Completing the square for a linear-plus-cubic potential in three dimensions

(a) A particle in three dimensions has H = −∇² + V with V = 9r³ + r/4 (ħ²/2m = 1). E₀ is its lowest energy. Bound E₀ from below by factorizing H, and from above by a trial state.
(b) As in (a), with V = 9r³ + 2r.
(c) As in (a), with V = 9r³ + 9r.

Bounds are rounded outwards (lower ones down, upper ones up). Gaps, and the percentages by which bounds miss, come from the rounded numbers as printed.

(a) The ground state has no node, so work among radial states. Here ∇²ψ = ψ″ + 2ψ′/r, with weight r².

For real W(r), integrating ‖ψ′ + Wψ‖² by parts gives H = A†A + U, with A = d/dr + W and U = V + div W − W², where div W = W′ + 2W/r (it is enough to treat ψ that vanish near r = 0). As A†A ≥ 0, E₀ ≥ inf U, and a number lies under U if the difference can be written with no negative term.

With W = ar, U = 9r³ − a²r² + r/4 + 3a, and inf U is largest near a = 3.10. For W = 3r,
  div W = 9 and W² = 9r²
  U = 9r³ − 9r² + r/4 + 9
  U − 39/5 = 9r³ − 9r² + r/4 + 6/5 = 9r(r − 2/3)² + 3(r − 5/8)² + 9/320 ≥ 0
so E₀ ≥ 39/5 = 7.8.

With W = kr + b + a/r, U = 9r³ − k²r² + (1/4 − 2bk)r − 2ak − b² + 3k + (2b − 2ab)/r + (a − a²)/r², and inf U is largest near a = 0.0953, b = −0.488 and k = 3.68. For W = 23r/6 − 2/3 + 1/(6r),
  div W = 23/2 − 4/(3r) + 1/(6r²) and W² = 529r²/36 − 46r/9 + 31/18 − 2/(9r) + 1/(36r²)
  U = 9r³ − 529r²/36 + 193r/36 + 88/9 − 10/(9r) + 5/(36r²)
  r²(U − 129/16) = 9r⁵ − 529r⁴/36 + 193r³/36 + 247r²/144 − 10r/9 + 5/36 = (r − 1/4)²[(r − 3/4)²(9r + 83/36) + (r − 137/144)² + 23/20736] + 7r/768 + 11/9216 ≥ 0
so E₀ ≥ 129/16 > 8.06.

Upper bound. The mean energy of any trial state is at least E₀. The state ψ = e^(−a²r²/2) has ⟨rⁿ⁺²⟩/⟨rⁿ⟩ = (n + 3)/(2a²) and ⟨r⟩ = 2/(√π·a), and kinetic energy 3a²/2. So ⟨H⟩ = 3a²/2 + 36/(√π·a³) + 1/(2√π·a), which has a minimum near a = 1.83, and a = 9/5 gives E₀ ≤ 243/50 + 500/(81√π) + 5/(18√π) < 8.50.

So 8.06 ≤ E₀ ≤ 8.50, a gap of 5.2% of the zero-point energy. Numerically (uncertified) E₀ ≈ 8.465. On the same scale the lower bounds 7.80 and 8.06 miss it by 7.9% and 4.8%, and the upper by 0.41%. In the numerical state, and for the last W, ⟨A†A⟩ makes up 12% of E₀ − 129/16 and ⟨U − 129/16⟩ the other 88%.

(b) With W = ar, U = 9r³ − a²r² + 2r + 3a, and inf U is largest near a = 3.26. For W = 10r/3,
  div W = 10 and W² = 100r²/9
  U = 9r³ − 100r²/9 + 2r + 10
  U − 9 = 9r³ − 100r²/9 + 2r + 1 = (r − 3/4)²(9r + 7/18) + 2(r − 5/8)² + r/48 ≥ 0
so E₀ ≥ 9.

With W = kr + b + a/r, U = 9r³ − k²r² + (2 − 2bk)r − 2ak − b² + 3k + (2b − 2ab)/r + (a − a²)/r², and inf U is largest near a = 0.0714, b = −0.359 and k = 3.71. For W = 19r/5 − 2/5 + 2/(25r),
  div W = 57/5 − 4/(5r) + 2/(25r²) and W² = 361r²/25 − 76r/25 + 96/125 − 8/(125r) + 4/(625r²)
  U = 9r³ − 361r²/25 + 126r/25 + 1329/125 − 92/(125r) + 46/(625r²)
  r²(U − 147/16) = 9r⁵ − 361r⁴/25 + 126r³/25 + 2889r²/2000 − 92r/125 + 46/625 = (r − 4/5)²[9r(r − 1/4)² + (3249/736)(r − 46/285)² + 197r²/29440] + 249r⁴/6400 + 13r³/800 ≥ 0
so E₀ ≥ 147/16 > 9.18.

Upper bound. The state ψ = e^(−a²r²/2) has ⟨rⁿ⁺²⟩/⟨rⁿ⟩ = (n + 3)/(2a²) and ⟨r⟩ = 2/(√π·a), and kinetic energy 3a²/2. So ⟨H⟩ = 3a²/2 + 36/(√π·a³) + 4/(√π·a), which has a minimum near a = 1.87, and a = 15/8 gives E₀ ≤ 675/128 + 2048/(375√π) + 32/(15√π) < 9.56.

So 9.18 ≤ E₀ ≤ 9.56, a gap of 4.0% of the zero-point energy. Numerically (uncertified) E₀ ≈ 9.541. On the same scale the lower bounds 9.00 and 9.18 miss it by 5.7% and 3.8%, and the upper by 0.20%. In the numerical state, and for the last W, ⟨A†A⟩ makes up 4% of E₀ − 147/16 and ⟨U − 147/16⟩ the other 96%.

(c) With W = ar, U = 9r³ − a²r² + 9r + 3a, and inf U is largest near a = 4.24. For W = 21r/5,
  div W = 63/5 and W² = 441r²/25
  U = 9r³ − 441r²/25 + 9r + 63/5
  U − 63/5 = 9r³ − 441r²/25 + 9r = 9r(r − 1)² + 9r²/25 ≥ 0
so E₀ ≥ 63/5 = 12.6.

With W = br + a, U = 9r³ − b²r² + (9 − 2ab)r + 3b − a² + 2a/r, and inf U is largest near a = 0.0598 and b = 3.90. For W = 39r/10 + 3/50,
  div W = 117/10 + 3/(25r) and W² = 1521r²/100 + 117r/250 + 9/2500
  U = 9r³ − 1521r²/100 + 2133r/250 + 29241/2500 + 3/(25r)
  r(U − 215/16) = 9r⁴ − 1521r³/100 + 2133r²/250 − 17411r/10000 + 3/25 = (r − 1/6)²[9(r − 407/600)² + 2831/40000] + 31r/15000 + 3/1000 ≥ 0
so E₀ ≥ 215/16 > 13.437.

Upper bound. The state ψ = e^(−a²r²/2) has ⟨rⁿ⁺²⟩/⟨rⁿ⟩ = (n + 3)/(2a²) and ⟨r⟩ = 2/(√π·a), and kinetic energy 3a²/2. So ⟨H⟩ = 3a²/2 + 36/(√π·a³) + 18/(√π·a), which has a minimum near a = 2.03, and a = 51/25 gives E₀ ≤ 7803/1250 + 62500/(14739√π) + 150/(17√π) < 13.613.

So 13.437 ≤ E₀ ≤ 13.613, a gap of 1.3% of the zero-point energy. Numerically (uncertified) E₀ ≈ 13.6102. On the same scale the lower bounds 12.600 and 13.437 miss it by 7.4% and 1.3%, and the upper by 0.021%. In the numerical state, and for the last W, ⟨A†A⟩ makes up 4% of E₀ − 215/16 and ⟨U − 215/16⟩ the other 96%.